Zero-energy scattering off a soft barrier

(a) In three dimensions H = −∇² + V (ħ²/2m = 1), with V = 20/r + 20 for r < 1 and V = 0 beyond. The regular zero-energy solution with ℓ = 0 has the radial part 1 − a/r outside. Enclose a.
(b) The regular zero-energy solution with ℓ = 1 has the radial part r(1 − a/r³) outside. The rest is as in (a).
(c) The regular zero-energy solution with ℓ = 2 has the radial part r²(1 − a/r⁵) outside. The rest is as in (a).

Bounds are rounded outwards (lower ones down, upper ones up). Gaps and percentages come from the rounded numbers as printed.

(a) Write that part as f. Then f + Kf = 1, where K takes each rⁿ in Vf to (n + 3 − rⁿ⁺²)/((n + 2)(n + 3)). K is positive for the product (f, g) = ∫Vfg r²dr, and a = (1, (1 + K)⁻¹1). The Born terms are mₖ = (1, Kᵏ1).

m₀ = (1, 1) = 10 + 20/3 = 50/3. As K ≥ 0, a ≤ 50/3 < 16.667.

K1 = 30 − 10r − 10r²/3, so m₁ = (1, K1) = 300 + 400/3 − 200/3 − 40/3 = 1060/3. Schwinger's a ≥ 2(1, g) − (g, (1 + K)g) with constant g gives a ≥ m₀²/(m₀ + m₁) = (50/3)²/370 = 250/333 > 0.750.

m₂ = (K1, K1) = 9000 + 2000 − 3500 − 400/3 + 7000/27 + 2000/63 = 1447300/189. The same step on m₀ − a = (1, K(1 + K)⁻¹1) gives a ≤ m₀ − m₁²/(m₁ + m₂) = 50/3 − (1060/3)²/(1514080/189) = 61465/56778 < 1.083.

K²1 = 6250/9 − 300r − 200r²/3 + 200r³/9 + 10r⁴/3, so m₃ = (K1, K²1) = 625000/3 + 880000/27 − 2330000/27 + 110000/27 + 73000/9 − 4000/189 − 8000/27 − 2000/81 = 94390000/567. With g spanned by 1 and K1, the matrix of 1 + K is M = [[370, 1514080/189], [1514080/189, 98731900/567]], and b = (m₀, m₁) gives a ≥ b·M⁻¹b = 250/333 + (−157820/20979)²/(900234260/1321677) > 0.833.

So 0.833 ≤ a ≤ 1.083, a gap of 30% of a itself. Numerically (uncertified) a ≈ 0.8453. On the same scale the lower bounds 0.750 and 0.833 miss it by 11% and 1.5%, and the upper bounds 16.667 and 1.083 by 1872% and 28%. The partial sums of the Born series Σ(−1)ᵏmₖ are 16.7, −337, 7321 and −159152, and it diverges, since its terms have begun to grow.

(b) Write that part as rf. Then f + Kf = 1, where K takes each rⁿ in Vf to ((n + 5)/3 − rⁿ⁺²)/((n + 2)(n + 5)). K is positive for the product (f, g) = (1/3)∫Vfg r⁴dr, and a = (1, (1 + K)⁻¹1).

m₀ = (1, 1) = 5/3 + 4/3 = 3. As K ≥ 0, a ≤ 3.

K1 = 10 − 5r − 2r², so m₁ = (1, K1) = 50/3 + 20/3 − 70/9 − 40/21 = 860/63. Schwinger's a ≥ 2(1, g) − (g, (1 + K)g) with constant g gives a ≥ m₀²/(m₀ + m₁) = 3²/(1049/63) = 567/1049 > 0.540.

m₂ = (K1, K1) = 500/3 − 1150/9 + 100/21 + 20 + 80/27 = 12590/189. The same step on m₀ − a = (1, K(1 + K)⁻¹1) gives a ≤ m₀ − m₁²/(m₁ + m₂) = 3 − (860/63)²/(15170/189) = 21611/31857 < 0.679.

K²1 = 580/9 − 50r − 10r² + 70r³/9 + 10r⁴/7, so m₃ = (K1, K²1) = 29000/27 − 6400/27 − 72100/81 + 6400/27 + 35150/189 − 34400/1701 − 460/27 − 400/231 = 6192170/18711. With g spanned by 1 and K1, the matrix of 1 + K is M = [[1049/63, 15170/189], [15170/189, 7438580/18711]], and b = (m₀, m₁) gives a ≥ b·M⁻¹b = 567/1049 + (−53570/66087)²/(29830960/2803977) > 0.602.

So 0.602 ≤ a ≤ 0.679, a gap of 13% of a itself. Numerically (uncertified) a ≈ 0.6074. On the same scale the lower bounds 0.540 and 0.602 miss it by 11% and 0.89%, and the upper bounds 3.000 and 0.679 by 394% and 12%. The partial sums of the Born series Σ(−1)ᵏmₖ are 3.00, −10.7, 56.0 and −275, and it diverges, since its terms have begun to grow.

(c) Write that part as r²f. Then f + Kf = 1, where K takes each rⁿ in Vf to ((n + 7)/5 − rⁿ⁺²)/((n + 2)(n + 7)). K is positive for the product (f, g) = (1/5)∫Vfg r⁶dr, and a = (1, (1 + K)⁻¹1).

m₀ = (1, 1) = 2/3 + 4/7 = 26/21. As K ≥ 0, a ≤ 26/21 < 1.239.

K1 = 6 − 10r/3 − 10r²/7, so m₁ = (1, K1) = 4 + 32/21 − 50/21 − 40/63 = 158/63. Schwinger's a ≥ 2(1, g) − (g, (1 + K)g) with constant g gives a ≥ m₀²/(m₀ + m₁) = (26/21)²/(236/63) = 169/413 > 0.409.

m₂ = (K1, K1) = 24 − 16/7 − 1450/63 + 880/567 + 680/147 + 400/539 = 5006/891. The same step on m₀ − a = (1, K(1 + K)⁻¹1) gives a ≤ m₀ − m₁²/(m₁ + m₂) = 26/21 − (158/63)²/(50684/6237) < 0.465.

So 0.409 ≤ a ≤ 0.465, a gap of 13% of a itself. Numerically (uncertified) a ≈ 0.4431. On the same scale the lower bound misses it by 7.7%, and the upper bounds 1.239 and 0.465 by 180% and 4.9%. The partial sums of the Born series Σ(−1)ᵏmₖ are 1.24, −1.27 and 4.35, and it diverges, since its terms have begun to grow.